Hydrogen in a 120° wedge of a ball: local-energy bounds

In atomic units, H = −½∇² − 1/r acts in the 3D continuum region r < 5, 0 < φ < 2π/3, with ψ = 0 at r = 5 and ψ = 0 on the flat part of the boundary. The wave function is regular at r = 0. Bound E, the lowest level with the angular factor (sin θ)^(3/2) sin(3φ/2), from both sides. Levels are counted within that sector.

Bounds, including intermediate ones, are rounded outwards (lower ones down, upper ones up). Gaps and shortfalls come from the printed numbers.

Removing the wall at r = 5 lowers every level, to the Coulomb level n = 3/2 + 1 = 5/2, so E ≥ −1²/(2·2.5²) = −0.08000. A share 0.39 of the kinetic energy holds −1/r above its level n = 5/2, −0.08/0.39. The other 0.61 sees the empty cavity, whose lowest level exceeds 0.5274, so E ≥ 0.61·0.5274 − 0.08/0.39 ≥ 0.1165. The tangent 1/r ≤ (39/32)/r² + 8/39 turns the empty cavity's Bessel order 2 into 5/4. That function's first positive zero exceeds 4.165, so E ≥ 4.165²/50 − 8/39 ≥ 0.1418.

The angular factor is an eigenfunction of the angular Laplacian with eigenvalue −15/4. Put r = 5x and write the radial function as r^(3/2) f(x). On 0 < x < 1,
  Hf = [−x f″ − 5f′ − 10f]/(50x).
The boundary condition is f(1) = 0. If f > 0 inside, E lies between the extremes of the local energy e = Hf/f (Barta). For e to stay finite, f needs f′(0) = −2f(0) (the cusp) and f″(1) = −5f′(1).

For f = a₀ + a₁x + a₂x² + a₃x³ that means 2a₀ + a₁ = 0, a₀ + a₁ + a₂ + a₃ = 0 and 5a₁ + 12a₂ + 21a₃ = 0, so f = 9 − 18x + 11x² − 2x³ = (1 − x)(9 − 9x + 2x²). Then e = (24 − 10x)/(225 − 225x + 50x²), which is least at x = 0 and greatest at x = 1, so 8/75 ≤ E ≤ 0.28.

Degree 4 allows:
  f = (1 − x)(10 − 10x + x² + x³) = 10 − 20x + 11x² − x⁴,
  f′ = −20 + 22x − 4x³,
  f″ = 22 − 12x²,
  50x·Hf = 68x − 110x² + 32x³ + 10x⁴,
  e = (34 − 21x − 5x²)/(250 − 250x + 25x² + 25x³).
Expand both polynomials in x^j(1 − x)^(3 − j):
j | numerator | denominator | ratio
0 | 34 | 250 | 0.1360
1 | 81 | 500 | 0.1620
2 | 55 | 275 | 0.2000
3 | 8 | 50 | 0.1600
The denominators are positive, so f has no other zero and e is a weighted mean of the ratios. Rows 0 and 2 prove 0.1360 ≤ E ≤ 0.2000. Subdivision sharpens that to 0.1360 ≤ E ≤ 0.1777, with e least at x = 0.

Degree 7 does better:
  f = (1 − x)(698 − 698x − 26x² + 216x³ − 39x⁴ − 25x⁵ + 8x⁶) = 698 − 1396x + 672x² + 242x³ − 255x⁴ + 14x⁵ + 33x⁶ − 8x⁷,
  f′ = −1396 + 1344x + 726x² − 1020x³ + 70x⁴ + 198x⁵ − 56x⁶,
  f″ = 1344 + 1452x − 3060x² + 280x³ + 990x⁴ − 336x⁵,
  50x·Hf = 5896x − 11802x² + 5740x³ + 1920x⁴ − 2120x⁵ + 286x⁶ + 80x⁷,
  e = (2948 − 2953x − 83x² + 877x³ − 183x⁴ − 40x⁵)/(17450 − 17450x − 650x² + 5400x³ − 975x⁴ − 625x⁵ + 200x⁶).
Expand both polynomials in x^j(1 − x)^(6 − j):
j | numerator | denominator | ratio
0 | 2948 | 17450 | 0.168940
1 | 14735 | 87250 | 0.168883
2 | 29372 | 173850 | 0.168950
3 | 29975 | 177300 | 0.169064
4 | 16640 | 98575 | 0.168805
5 | 4816 | 28475 | 0.169131
6 | 566 | 3350 | 0.168955
Rows 4 and 5 prove 0.168805 ≤ E ≤ 0.169131. Subdivision sharpens that to 0.168921 ≤ E ≤ 0.169006, with e least near x = 0.14.

The next level in the sector is Δ ≈ 0.804 higher. Polynomials fitted to flatten e about a numerical solution's energy, checked exactly, give:
degree | lower | upper | gap/Δ | seconds
5 | 0.16863 | 0.16929 | 8.2e-4 | 0.007
7 | 0.168952 | 0.168976 | 3.0e-5 | 0.01
9 | 0.16896374 | 0.16896395 | 2.6e-7 | 0.02

At E ≈ 0.1690 the eigenfunction's series begins 1 − 2x + 0.963x² + 0.346x³ − 0.362x⁴ + 0.0155x⁵, and f/698 begins 1 − 2x + 0.963x² + 0.347x³ − 0.365x⁴ + 0.0201x⁵. The printed f of degree 7 has ⟨r⟩ ≈ 2.917, against 2.917 for the eigenfunction (both uncertified). Its bounds are 1.1e-4 Δ apart, while its mean energy agrees with E to 1e-8 Δ. The comparison bounds fall short of the best upper bound by 0.31 Δ (free atom), 0.065 Δ (shared kinetic energy) and 0.034 Δ (inverse-square tangent).

Local-energy bounds on the same level as the outer wall moves:
outer wall's r | lower | upper
3.5 | 0.57105 | 0.57106
4.5 | 0.25466 | 0.25467
5 | 0.16896 | 0.16897
6.5 | 0.03229 | 0.03230